A wire network of eight cells at flux 1/5 per square

· 1 · 2
3 3 4 5
6 7 8 ·

Equal digits mark the unit squares of one cell, and thin wires follow the cells' outlines. With f = 1/5 flux quanta per square, bound the lowest eigenvalue λ of (−i d/ds − a)², where a is the vector potential along a wire and junctions are Kirchhoff. In a superconductor, λ sets the Little–Parks shift of Tc.

Bounds are rounded outwards (lower ones down, upper ones up). Percentages come from the printed bounds.

From the picture's lower left corner, the junctions are at A(1, 2), B(2, 2), C(3, 2), D(4, 2), E(0, 1), F(1, 1), G(2, 1), H(3, 1), I(1, 0), J(2, 0). A ring of length P whose flux is δ from an integer costs at least (2πδ/P)². Share out each wire's kinetic energy among rings:

cells enclosed | wires | P | flux | level | share | share×level ≥
1 | AB AB′ | 4 | 1/5 | π²/100 | 1/2 | 0.0493
2 | CD CD′ | 4 | 1/5 | π²/100 | 2/5 | 0.0394
3 | AB AE BG EF FG | 6 | 2/5 | 4π²/225 | 1/10 | 0.0175
5 | CD CH DH | 4 | 1/5 | π²/100 | 1/10 | 0.0098
6 | EF EI FI | 4 | 1/5 | π²/100 | 3/10 | 0.0296
8 | GH GJ HJ | 4 | 1/5 | π²/100 | 1/10 | 0.0098
1, 3 | AB′ AE BG EF FG | 8 | 3/5 | π²/100 | 3/10 | 0.0296
2, 5 | CD′ CH DH | 6 | 2/5 | 4π²/225 | 3/10 | 0.0526
3, 6 | AB AE BG EI FG FI | 8 | 3/5 | π²/100 | 1/10 | 0.0098
3, 7 | AB AE BG EF FI GJ IJ | 8 | 3/5 | π²/100 | 1/10 | 0.0098
4, 5 | BC BG CD DH GH | 6 | 2/5 | 4π²/225 | 1/5 | 0.0350
4, 8 | BC BG CH GJ HJ | 6 | 2/5 | 4π²/225 | 1/5 | 0.0350
6, 7 | EF EI FG GJ IJ | 6 | 2/5 | 4π²/225 | 1/5 | 0.0350
7, 8 | FG FI GH HJ IJ | 6 | 2/5 | 4π²/225 | 3/10 | 0.0526
1, 3, 4, 6, 7, 8 | AB′ AE BC CH EI HJ IJ | 12 | 7/5 | π²/225 | 1/5 | 0.0087
3, 4, 5, 6, 7, 8 | AB AE BC CD DH EI HJ IJ | 12 | 7/5 | π²/225 | 1/5 | 0.0087

No wire's shares may exceed 1 in all, and each wire collects share×level from every ring through it. The phase θ is for later.

wire | cells beside it | ℓ | θ = 2πf∫x dy | share used | cost per probability
AB | 1, 3 | 1 | 0 | 1 | 0.0493 + 0.0175 + 0.0098 + 0.0098 + 0.0087 = 0.0951
AB′ | 1 | 3 | −2π/5 | 1 | 0.0493 + 0.0296 + 0.0087 = 0.0876
AE | 3 | 2 | 0 | 1 | 0.0175 + 0.0296 + 0.0098 + 0.0098 + 0.0087 + 0.0087 = 0.0841
BC | 4 | 1 | 0 | 4/5 | 0.0350 + 0.0350 + 0.0087 + 0.0087 = 0.0874
BG | 3, 4 | 1 | −4π/5 | 1 | 0.0175 + 0.0296 + 0.0098 + 0.0098 + 0.0350 + 0.0350 = 0.1367
CD | 2, 5 | 1 | 0 | 9/10 | 0.0394 + 0.0098 + 0.0350 + 0.0087 = 0.0929
CD′ | 2 | 3 | −2π/5 | 7/10 | 0.0394 + 0.0526 = 0.0920
CH | 4, 5 | 1 | −6π/5 | 4/5 | 0.0098 + 0.0526 + 0.0350 + 0.0087 = 0.1061
DH | 5 | 2 | −8π/5 | 4/5 | 0.0098 + 0.0526 + 0.0350 + 0.0087 = 0.1061
EF | 3, 6 | 1 | 0 | 1 | 0.0175 + 0.0296 + 0.0296 + 0.0098 + 0.0350 = 0.1215
EI | 6 | 2 | 0 | 1 | 0.0296 + 0.0098 + 0.0350 + 0.0087 + 0.0087 = 0.0918
FG | 3, 7 | 1 | 0 | 1 | 0.0175 + 0.0296 + 0.0098 + 0.0350 + 0.0526 = 0.1445
FI | 6, 7 | 1 | −2π/5 | 4/5 | 0.0296 + 0.0098 + 0.0098 + 0.0526 = 0.1018
GH | 4, 8 | 1 | 0 | 3/5 | 0.0098 + 0.0350 + 0.0526 = 0.0974
GJ | 7, 8 | 1 | −4π/5 | 3/5 | 0.0098 + 0.0098 + 0.0350 + 0.0350 = 0.0896
HJ | 8 | 2 | −6π/5 | 1 | 0.0098 + 0.0350 + 0.0526 + 0.0087 + 0.0087 = 0.1148
IJ | 7 | 1 | 0 | 1 | 0.0098 + 0.0350 + 0.0526 + 0.0087 + 0.0087 = 0.1148

The cheapest wire bounds the whole, so λ ≥ 0.0841, set by AE. From above, London's trial state has constant modulus. If its phase winds (0, 0, 1, 0, 0, 0, 0, 0) times around the cells, its loop currents 2πj obey Kirchhoff's equations, with lengths as resistances and winding − flux as the source:

4j₁ − j₃ = −1/5
4j₂ − j₅ = −1/5
−j₁ + 6j₃ − j₄ − j₆ − j₇ = 1 − 2/5
−j₃ + 4j₄ − j₅ − j₈ = −1/5
−j₂ − j₄ + 4j₅ = −1/5
−j₃ + 4j₆ − j₇ = −1/5
−j₃ − j₆ + 4j₇ − j₈ = −1/5
−j₄ − j₇ + 4j₈ = −1/5

Thus j ≈ (−0.0348, −0.0719, 0.0608, −0.0784, −0.0876, −0.0522, −0.0696, −0.0870), and Σj×(right side) ≈ 0.1328. Times 4π², over the total length 25, this gives λ ≤ 0.2098. The windings (0, 0, 0, 0, 0, 0, 0, 0) give the next-lowest value, 0.3528.

Solving on each wire gives an exact count. The levels below k² number Σ⌊kℓ/π⌋ plus the negative pivots of the Hermitian matrix with diagonal Σ cot kℓ and off-diagonals −Σexp(iθ)/sin kℓ.

Here every kℓ is below π, so only the pivots count.

k | pivots, A to J | count
0.4382 | 3.23, 4.15, 5.32, 1.70, 2.80, 4.42, 5.65, 1.79, 2.33, 0.0016 | 0
0.4383 | 3.23, 4.14, 5.32, 1.70, 2.80, 4.42, 5.65, 1.79, 2.33, −0.0060 | 1

The count gives 0.192019 ≤ λ ≤ 0.192107. The rings reach 44% of that upper bound, and London's exceeds it by 9.2%.

The three methods at this and other fields:

flux f | rings' bound, best shares | λ | London's bound | windings
1/20 | 0.0119 | 0.0218 to 0.0219 | 0.0221 | (0, 0, 0, 0, 0, 0, 0, 0)
1/10 | 0.0417 | 0.0830 to 0.0831 | 0.0882 | (0, 0, 0, 0, 0, 0, 0, 0)
1/5 | 0.0887 | 0.192019 to 0.192107 | 0.210 | (0, 0, 1, 0, 0, 0, 0, 0)
3/10 | 0.121 | 0.278 to 0.279 | 0.407 | (0, 0, 1, 0, 0, 0, 0, 1)
2/5 | 0.0870 | 0.353 to 0.354 | 0.483 | (0, 0, 1, 0, 1, 0, 1, 0)
1/2 | 0.154 | 0.387 to 0.388 | 0.523 | (0, 1, 1, 1, 0, 0, 1, 0)